Four electrons in a double well, in one dimension

Four electrons (ħ = m = 1) move in the continuum on the whole line, in the potential v(x) = −5 exp(−(x + 1.25)²/0.5625) − 5 exp(−(x − 1.25)²/0.5625). They have the softened Coulomb repulsion w(r) = 0.5/√(r² + 0.0625). E is the lowest singlet.

Bounds, including those on v and orbital energies, are rounded outwards (lower ones down, upper ones up). Gaps come from the printed numbers.

Cutting the line at ±5 with Neumann conditions can only lower E, and v ≥ −0.001 outside. With one, two, three or four electrons out there, their repulsion dropped and the rest bounded as below, the energy is at least −8.235 − 0.001 = −8.236, −6.261 − 2 × 0.001 = −6.263, −3.277 − 3 × 0.001 = −3.280 or −4 × 0.001 = −0.004. So a lower bound for |x| < 5 holds on the whole line, up to −8.236.

Inside the cuts, orbitals 1 to 8 have energies of at least −3.277, −3.188, −0.764, −0.257, 0.126, 0.229, 0.860, 1.313. Dropping w gives E ≥ −2 × 3.277 − 2 × 3.188 = −12.930.

A preliminary trial state gives E ≤ −9.85. Bazley's inequality w ≥ P[P(w + c)⁻¹P]⁻¹P − c holds for any projection P and shift c > 0. If P keeps the orbital products with energy under the cutoff −9.85 + 6c, all others stay at or above −9.85, and a finite matrix gives the bound. Projected singly, the pairs in the orbitals (1,1,2,2), even or odd under exchange, would trade means for harmonic means:
pair | number | ⟨w⟩ | 1/⟨1/(w + 0.02)⟩ − 0.02
(1,1) even | 1 | 0.671 | 0.340
(1,2) odd | 3 | 0.677 − 0.463 ≈ 0.214 | 0.201
(1,2) even | 1 | 0.677 + 0.463 ≈ 1.140 | 0.886
(2,2) even | 1 | 0.687 | 0.330
First order is about −12.930 + 0.671 + 3 × 0.214 + 1.140 + 0.687 ≈ −9.790. The cutoff −9.73 keeps five singlets and gives −10.300. The best trial state's main configurations in the first eight orbitals have these uncertified weights.
orbitals | energy | in that matrix's lowest state | in the best trial state (hard-wall orbitals)
(1,1,2,2) | −2 × 3.277 − 2 × 3.188 = −12.930 | 0.9961 | 0.9830
(1,1,2,4) | −2 × 3.277 − 3.188 − 0.257 = −9.999 | 0.0013 | 0.0050
(1,2,2,7) | −3.277 − 2 × 3.188 + 0.860 = −8.793 | left out | 0.0019
(1,2,2,5) | −3.277 − 2 × 3.188 + 0.126 = −9.527 | left out | 0.0019
(1,2,2,3) | −3.277 − 2 × 3.188 − 0.764 = −10.417 | 0.0026 | 0.0015
(1,2,3,4) | −3.277 − 3.188 − 0.764 − 0.257 = −7.486 | left out | 0.0013
(1,1,2,8) | −2 × 3.277 − 3.188 + 1.313 = −8.429 | left out | 0.0007
all others | – | under 0.0005 | 0.0047

Rayleigh–Ritz with walls at ±5 gives upper bounds, and gaps are relative to w's effect, 3.07.
c | cutoff | Neumann states | lower | upper | gap | time
0.02 | −9.73 | 5 | −10.30 | −9.80 | 16% | 50 ms
0.3 | −8.05 | 14 | −10.13 | −9.82 | 10% | 60 ms
0.5 | −6.85 | 34 | −10.03 | −9.83 | 6.5% | 70 ms
1 | −3.85 | 139 | −9.951 | −9.853 | 3.2% | 0.12 s
2 | 2.15 | 853 | −9.897 | −9.860 | 1.2% | 0.61 s
So −9.897 ≤ E ≤ −9.860. Removing electrons in turn (the least spin is lowest, by Lieb–Mattis) leaves three electrons in [−8.2252, −8.2178], costing 1.6348 to 1.6792, then two electrons in [−6.26031, −6.26030], costing 1.95749 to 1.96490, then one electron in [−3.27643, −3.27642], costing 2.98387 to 2.98389.

Other repulsions give:
w | E
0.05/√(r² + 0.0625) | [−12.61613, −12.61534]
0.125/√(r² + 0.0625) | [−12.1521, −12.1477]
0.25/√(r² + 0.0625) | [−11.390, −11.375]
0.75/√(r² + 0.0625) | [−8.468, −8.385]